A moment bootstrap for the spinless t–V model on the honeycomb lattice with second-neighbour bonds at n = 1/2

Spinless fermions move on an infinite two-dimensional lattice with sites A and B in each cell. Each cell's bonds, with the far end's cell offset in brackets, are of two types:
  α (first neighbours): A–B, B–A(1,0), B–A(0,1), with t = 1, V = −0.5
  β (second neighbours): A–A(1,0), B–B(1,0), A–A(0,1), B–B(0,1), A–A(1,−1), B–B(1,−1), with t = 0.5, V = −0.25
Each site has nine bonds.

  H = Σ_bonds [−t T_ij + V q_i q_j],

with T_ij = c†_i c_j + h.c. and q_i = n_i − ½. There are n = 1/2 fermions per site, or 1 per cell, and e is the ground-state energy per site. Which families of operators raise the lower bound on e most?

Bounds on e are rounded outwards (lower ones down, upper ones up), and a tiny safety margin can shift even round values. Gaps and percentages come from the rounded bounds.

For any operators O_a, the matrix ⟨O_a† O_b⟩ is positive semidefinite. The expectation values (moments) of a ground state averaged over the symmetries of H obey this. So the least energy of all symmetric moments that do, and that have the given density, is a lower bound, which a sum of squares certifies. Sites are named by position, so B10 is site B of cell (1,0). The equation of motion
  [c(A11), H] = −0.5 [c(A01) + c(A02) + c(A10) + c(A12) + c(A20) + c(A21)] − [c(B01) + c(B10) + c(B11)] − 0.25 [q(A01) + q(A02) + q(A10) + q(A12) + q(A20) + q(A21)] c(A11) − 0.5 [q(B01) + q(B10) + q(B11)] c(A11)
suggests which O to try.

Positive density matrices on single bonds, kept throughout, give e ≥ −2.6251. At that optimum the amplitudes g = ⟨c†_i c_j⟩ around a site have Σg² = 9 × 0.500² ≈ 2.250, above Pauli's limit ⟨n⟩(1 − ⟨n⟩) = 0.500 × 0.500 ≈ 0.250. Operators are taken from windows: those of radius 0 to 3, counted in bonds, around the sites A00 A01 hold 2, 15, 40 and 77 sites. Taking as O every c_i and c†_i in the largest window gives −0.9930. With windows of radius 0, 1, 2 and 3 this bound is −2.6251, −1.0249, −0.9979 and −0.9930.

Upper bounds come from trial states. Uncorrelated sites, filled at random, have energy 0. A Hartree–Fock state with about equal densities on all sites gives e ≤ −0.7803. Separate strips holding 22/27 of the bonds, in matrix-product states of bond dimension 50, give e ≤ −0.7208. A gap is the distance from a lower bound to −0.7803, relative to the energy 0.7803 gained over the uncorrelated sites.

Each round now tries every remaining family and keeps the best. One-site operators fill the window of radius 2, and the others that of radius 1, which has 41 bonds. Here a pair i, j is a bond; l is two bonds from i. Adjoints are included. The 6-site ρ is the density matrix of the sites B00 A01 B01 A10 B10 A11. A ground state also has ⟨[H, O]⟩ = 0, which is tried for number-conserving O of low degree whose equation needs no new moments. Trials above a size limit were skipped. Each entry is the rise of the rounded lower bound, in percent of the distance 0.2127 from −0.9930 to the upper bound, and 0 stands for anything under 0.05.
family | new moments at first | round 1 | round 2 | round 3
{n_i, c†_i c_j} | 249 | 65.2 | 1.8 | kept
c_i c_j | 83 | 0 | 0 | 0
q_i c_j | 499 | 77.4 | kept | kept
c†_i c_l | 333 | 0 | 0 | 3.2
c_i c_l | 194 | 0 | 0 | 0
q_i c_l | 1011 | 8.0 | not tried | not tried
6-site ρ | 61 | 43.2 | 0.9 | 0.2
⟨[H, O]⟩ = 0 | 0 | no equations | 0 | 0
Once {n_i, c†_i c_j} is in, the gain from c†_i c_l grows from 0% to 3.2%. Most of what {n_i, c†_i c_j} offered in round 1 is also supplied by q_i c_j. Most of what 6-site ρ offered in round 1 is also supplied by q_i c_j.

In the ladder each row adds to those above it. The last columns are some uncertified means at one optimum. Sums and limits use their unrounded values.
added | moments | largest matrix | seconds for this solve alone | lower bound | gap | T_ij on α | q_i q_j on α | T_ij on β | q_i q_j on β | Σg² | Pauli's limit
bonds only | 5 | 2 | <0.1 | −2.6251 | 236% | 1.000 | −0.250 | 1.000 | −0.250 | 2.250 | 0.250
c_i | 50 | 77 | 0.2 | −0.9930 | 27% | 0.421 | 0.040 | 0.128 | 0.186 | 0.158 | 0.250
q_i c_j | 549 | 159 | 2 | −0.8284 | 6.2% | 0.354 | 0.014 | 0.170 | 0.042 | 0.138 | 0.250
{n_i, c†_i c_j} | 779 | 159 | 3 | −0.8246 | 5.7% | 0.352 | 0.010 | 0.175 | 0.036 | 0.139 | 0.250
c†_i c_l | 1399 | 217 | 8 | −0.8178 | 4.8% | 0.359 | 0.002 | 0.173 | 0.024 | 0.142 | 0.250

From the bound −0.8178 after round 3, leaving out c_i costs 0.0304; q_i c_j costs 0.0143; {n_i, c†_i c_j} costs 0.0106; c†_i c_l costs 0.0068.

The gap 0.0375 of the best bound splits among the terms of H by the difference of their uncertified means:
term | coefficient per site | mean in the bound | in the best trial state | part of the gap
T_ij on α bonds | −1.5 | 0.3589 | 0.4010 | −0.0632
q_i q_j on α bonds | −0.75 | 0.0017 | −0.0402 | 0.0314
T_ij on β bonds | −1.5 | 0.1734 | 0.1418 | 0.0474
q_i q_j on β bonds | −0.75 | 0.0240 | −0.0050 | 0.0218
These approximate parts add up to 0.0374.

Result: −0.8178 ≤ e ≤ −0.7803, a gap of 4.8%.